Ground-state bootstrap of a circuit of four Josephson junctions on three islands

Superconducting islands 1, 2 and 3 and the ground, 0, are joined by the junctions 1–2 (area 0.5), 2–0, 2–3 (flux phase π/2) and 3–0 (area 0.5). A junction of the default area, 1, has capacitance C and Josephson energy 1, in units of e²/2C. A further capacitance 2C joins each of 1–0, 2–0 and 3–0. H = 4nᵀc⁻¹n + V, where c is the capacitance matrix in units of C, nⱼ = −i ∂/∂φⱼ counts Cooper pairs, with no cut-off, and
  V = −cos φ₂ − 0.5 cos φ₃ − 0.5 cos(φ₁ − φ₂) + sin(φ₂ − φ₃).
Bound the ground energy E₀ on both sides.

Bounds, including derived ones, are rounded outwards (lower ones down, upper ones up). Gaps and growth factors come from the printed numbers.

Here c = [2.5, −0.5, 0; −0.5, 4.5, −1; 0, −1, 3.5], so the charging energy is (59n₁² + 14n₁n₂ + 4n₁n₃ + 35n₂² + 20n₂n₃ + 44n₃²)/36. For an angle θ, write i[H, θ] = 2κm with [θ, m] = i, and V′ = i[m, V]. The stationarity of m sin tθ is the recursion 2κt⟨m cos tθ m⟩ = ⟨V′ sin tθ⟩ − ½κt³⟨cos tθ⟩. For instance, at t = 1:
  θ = φ₁ − φ₂: κ = 20/9, m = 0.65n₁ − 0.35n₂ − 0.1n₃, V′ = −0.35 sin φ₂ − 0.05 sin φ₃ + 0.5 sin(φ₁ − φ₂) − 0.25 cos(φ₂ − φ₃)
    ⟨m cos θ m⟩ = (90 + 63⟨cos φ₁⟩ − 45⟨sin(φ₁ − φ₃)⟩ − 400⟨cos(φ₁ − φ₂)⟩ + 9⟨cos(φ₁ − φ₂ + φ₃)⟩ − 9⟨cos(φ₁ − φ₂ − φ₃)⟩ − 63⟨cos(φ₁ − 2φ₂)⟩ − 90⟨cos(2φ₁ − 2φ₂)⟩ − 45⟨sin(φ₁ − 2φ₂ + φ₃)⟩)/1600
  θ = φ₂: κ = 35/36, m = (7n₁ + 35n₂ + 10n₃)/35, V′ = (35 sin φ₂ + 5 sin φ₃ − 14 sin(φ₁ − φ₂) + 25 cos(φ₂ − φ₃))/35
    ⟨m cos θ m⟩ = (1260 + 504⟨cos φ₁⟩ − 1225⟨cos φ₂⟩ + 900⟨sin φ₃⟩ − 1260⟨cos 2φ₂⟩ − 180⟨cos(φ₂ + φ₃)⟩ + 180⟨cos(φ₂ − φ₃)⟩ − 504⟨cos(φ₁ − 2φ₂)⟩ + 900⟨sin(2φ₂ − φ₃)⟩)/4900

For a real periodic F, H is the local energy ε = (H exp F)/exp F plus a positive form in the operators ∂ⱼ − ∂ⱼF. Take
  F = 0.38 cos φ₂ + 0.22 cos φ₃ + 0.17 cos(φ₁ − φ₂) − 0.37 sin(φ₂ − φ₃)
  ∂₁F = −0.17 sin(φ₁ − φ₂)
  ∂₂F = −0.38 sin φ₂ + 0.17 sin(φ₁ − φ₂) − 0.37 cos(φ₂ − φ₃)
  ∂₃F = −0.22 sin φ₃ + 0.37 cos(φ₂ − φ₃)
  ε = (−175727 − 36176 cos φ₁ − 454000 cos φ₂ + 55352 sin φ₂ − 166400 cos φ₃ − 70300 sin φ₃ + 25160 sin(φ₁ − φ₃) − 88000 cos(φ₁ − φ₂) + 50540 cos 2φ₂ + 16720 cos(φ₂ + φ₃) − 16720 cos(φ₂ − φ₃) + 283400 sin(φ₂ − φ₃) + 21296 cos 2φ₃ − 5984 cos(φ₁ − φ₂ + φ₃) + 5984 cos(φ₁ − φ₂ − φ₃) + 36176 cos(φ₁ − 2φ₂) − 70300 sin(2φ₂ − φ₃) − 55352 sin(φ₂ − 2φ₃) + 23120 cos(2φ₁ − 2φ₂) + 25160 sin(φ₁ − 2φ₂ + φ₃) − 80771 cos(2φ₂ − 2φ₃))/720000
A sum of squares proves ε ≥ −1.35, so E₀ ≥ −1.35.

At level L, an operator O combines products of up to L of V's exponentials, and of up to L − 1 with one nⱼ. Every state has ⟨O†O⟩ ≥ 0, and the ground state is stationary and has ⟨O†[H, O]⟩ ≥ 0 too. The least and greatest ⟨H⟩ that they allow bound E₀, by exactly checked semidefinite duals. The gap is from the lower bound to the best trial energy, relative to the energy gained from V, −E₀ ≈ 0.831.

L | operators | lower, from ⟨O†O⟩ alone | lower | upper | gap | seconds
1 | 12 | −1.079 | −0.971 | none | 0.17 | 0.1
2 | 62 | −0.850 | −0.8328 | 0.191 | 0.0026 | 40

Trial states give E₀ ≤ −0.690 (a product state) and E₀ ≤ −0.8306 (all |nⱼ| ≤ 9). The bootstrap's upper bound can't pass about −0.54, the ground energy with n shifted by (0.5, 0.5, 0.5), whose commutators are the same. With constraints left out at level 2:

restriction | lower | distance from the best trial energy grows by
only multiples of one term's angle | −0.8361 | ×2.5
no new operator uses φ₁ − φ₂ | −0.849 | ×8.4
no new operator uses φ₂ | −0.858 | ×12

The constraints bound other means too. The last two columns are uncertified.

mean of | certified at level 2, with ⟨H⟩ ≤ the trial energy | an optimum of ⟨O†O⟩ ≥ 0 at level 1 | product state
cos(φ₁ − φ₂) | [0.223, 0.259] | 0.39 | 0.15
cos φ₂ | [0.617, 0.647] | 0.65 | 0.68
sin(φ₂ − φ₃) | [−0.524, −0.489] | −0.55 | −0.34
cos φ₃ | [0.342, 0.368] | 0.38 | 0.39

With a flux phase of 0 on junction 2–3 instead, level 2 and a trial state put E₀ in [−0.9981, −0.9950], lower by at least 0.162. With a flux phase of π on junction 2–3 instead, level 2 and a trial state put E₀ in [−0.5992, −0.5979], higher by at least 0.231. Second-order perturbation theory gives −0.978, which is provably too low. The harmonic approximation min V + ½Σω, with min V ≈ −2.7018 and ω ≈ 1.000, 1.524, 2.143, gives −0.3683, which is provably too high.